Low levels of a power plus a logarithm, bounded by tangent power laws

In the continuum in three dimensions, H = −∇² + V(r) (ħ = 1, mass ½), with V(r) = r + 4 ln r. A level (n,ℓ) has n radial nodes and angular momentum ℓ. Bound (0,0), (0,1), (1,0), (1,1), (2,0), (0,4), (2,1), (1,3) and (3,0), with errors relative to each level's kinetic energy.

Bounds are rounded outwards (lower ones down, upper ones up). Errors and gaps come from the printed numbers.

Here V′ = 4/r + 1 is positive, and V″ = −4/r². If V is a convex function of h(r), each tangent c + a h lies below V and bounds every level from below, by min–max. Concavity gives upper bounds. Any contact radius t is valid. The tables round the best t, and give the tangent's a and c, the level in the potential a h, and the bound that results. Errors are measured from the middle of the node count's intervals, in the last table.

For h = −1/r, rV″ + 2V′ = 4/r + 2 is positive, so V is convex in h. Then a = 4t + t² and c = 4 + 2t + 4 ln(t). The Coulomb levels give E ≥ c − 0.25a²/N², with N = n + ℓ + 1. This is best where t³V′ = 4t² + t³ equals 2N².
level | N | t | a | c | level of a h | lower | error
(0,0) | 1 | 0.66 | 3.076 | 3.658 | −2.365 | 1.29 | 43%
(0,1) | 2 | 1.24 | 6.498 | 7.340 | −2.639 | 4.70 | 24%
(1,0) | 2 | 1.24 | 6.498 | 7.340 | −2.639 | 4.70 | 66%
(1,1) | 3 | 1.77 | 10.213 | 9.824 | −2.897 | 6.92 | 47%
(2,0) | 3 | 1.77 | 10.213 | 9.824 | −2.897 | 6.92 | 74%
(0,4) | 5 | 2.7 | 18.09 | 13.373 | −3.272 | 10.10 | 11%
(2,1) | 4 | 2.3 | 14.49 | 11.932 | −3.281 | 8.65 | 59%
(1,3) | 5 | 2.7 | 18.09 | 13.373 | −3.272 | 10.10 | 31%
(3,0) | 4 | 2.3 | 14.49 | 11.932 | −3.281 | 8.65 | 78%

For h = r², rV″ − V′ = −8/r − 1 is negative, so V is concave in h. Then a = 2/t² + 0.5/t and c = −2 + 0.5t + 4 ln(t). The oscillator gives E ≤ c + M√a, with M = 4n + 2ℓ + 3. This is best where t³V′ = 4t² + t³ equals 0.5M².
level | M | t | a | c | level of a h | upper | error
(0,0) | 3 | 0.95 | 2.742 | −1.730 | 4.968 | 3.24 | 37%
(0,1) | 5 | 1.51 | 1.2083 | 0.403 | 5.496 | 5.90 | 21%
(1,0) | 7 | 2 | 0.7500 | 1.773 | 6.062 | 7.84 | 41%
(1,1) | 9 | 2.5 | 0.5200 | 2.915 | 6.490 | 9.41 | 31%
(2,0) | 11 | 3 | 0.3889 | 3.894 | 6.860 | 10.76 | 40%
(0,4) | 11 | 3 | 0.3889 | 3.894 | 6.860 | 10.76 | 8.4%
(2,1) | 13 | 3.4 | 0.3201 | 4.595 | 7.355 | 11.95 | 34%
(1,3) | 13 | 3.4 | 0.3201 | 4.595 | 7.355 | 11.95 | 21%
(3,0) | 15 | 3.8 | 0.27008 | 5.240 | 7.795 | 13.04 | 39%

For h = ln r, rV″ + V′ = 1 is positive, so V is convex in h. Then a = 4 + t and c = t − t ln(t). By scaling, E ≥ c + a[ε − ½ ln a], where ε is a node-count bound for −∇² + ln r.
level | ε | t | a | c | level of a h | lower | error
(0,0) | 1.0443 | 0.79 | 4.790 | 0.976 | 1.250 | 2.22 | 4.7%
(0,1) | 1.6411 | 1.35 | 5.350 | 0.945 | 4.294 | 5.23 | 4.1%
(1,0) | 1.8474 | 1.62 | 5.620 | 0.838 | 5.531 | 6.36 | 9.2%
(1,1) | 2.1509 | 2.1 | 6.100 | 0.542 | 7.605 | 8.14 | 8.6%
(2,0) | 2.2896 | 2.4 | 6.400 | 0.299 | 8.713 | 9.01 | 12%
(0,4) | 2.4971 | 2.8 | 6.80000 | −0.0829 | 10.4627 | 10.379 | 2.7%
(2,1) | 2.4909 | 2.8 | 6.8000 | −0.083 | 10.421 | 10.33 | 12%
(1,3) | 2.5797 | 3 | 7.0000 | −0.296 | 11.247 | 10.95 | 7.2%
(3,0) | 2.5957 | 3.1 | 7.1000 | −0.407 | 11.471 | 11.06 | 14%

For h = r, V″ = −4/r² is negative, so V is concave in h. Then a = 4/t + 1 and c = 4 ln(t) − 4. By scaling, E ≤ c + ε a^(2/3), where ε is a node-count bound for −∇² + r.
level | ε | t | a | c | level of a h | upper | error
(0,0) | 2.3382 | 0.88 | 5.5455 | −4.511 | 7.326 | 2.82 | 20%
(0,1) | 3.3613 | 1.44 | 3.7778 | −2.541 | 8.153 | 5.62 | 10%
(1,0) | 4.088 | 1.86 | 3.151 | −1.518 | 8.786 | 7.27 | 22%
(1,1) | 4.8845 | 2.3 | 2.739 | −0.668 | 9.562 | 8.90 | 15%
(2,0) | 5.5206 | 2.7 | 2.4815 | −0.027 | 10.119 | 10.10 | 21%
(0,4) | 5.7945 | 2.9 | 2.3793 | 0.259 | 10.327 | 10.59 | 3.5%
(2,1) | 6.2077 | 3.1 | 2.2903 | 0.526 | 10.786 | 11.32 | 16%
(1,3) | 6.3322 | 3.2 | 2.2500 | 0.653 | 10.873 | 11.53 | 8.9%
(3,0) | 6.7868 | 3.5 | 2.14286 | 1.011 | 11.280 | 12.30 | 19%

A validated node count gives the true levels. They are shown with the gap between the best bounds above, the uncertified kinetic energy and mean radius, and the local power 1 + rV″/V′ there:
level | E between | envelope gap | ⟨T⟩ | ⟨r⟩ | power
(0,0) | 2.335 and 2.336 | 25% | 2.44 | 0.886 | 0.18
(0,1) | 5.341 and 5.342 | 14% | 2.72 | 1.44 | 0.26
(1,0) | 6.630 and 6.631 | 31% | 2.93 | 1.85 | 0.32
(1,1) | 8.412 and 8.413 | 24% | 3.17 | 2.33 | 0.37
(2,0) | 9.407 and 9.408 | 32% | 3.36 | 2.71 | 0.40
(0,4) | 10.4706 and 10.4707 | 6.1% | 3.45 | 2.89 | 0.42
(2,1) | 10.742 and 10.743 | 28% | 3.57 | 3.14 | 0.44
(1,3) | 11.208 and 11.209 | 16% | 3.61 | 3.23 | 0.45
(3,0) | 11.583 and 11.584 | 33% | 3.75 | 3.50 | 0.47

Of the eight steps between these levels in order of energy, the envelopes prove (0,0) < (0,1), (0,1) < (1,0), (1,0) < (1,1), (1,1) < (2,0) and (2,0) < (0,4). Convexity in −1/r itself (Baumgartner–Grosse–Martin) puts (1,0) above (0,1), (2,0) above (1,1), (1,3) above (0,4) and (3,0) above (2,1), in fact by 1.3, 1.0, 0.74 and 0.84. Concavity in r² puts (2,1) below (1,3), in fact by 0.47.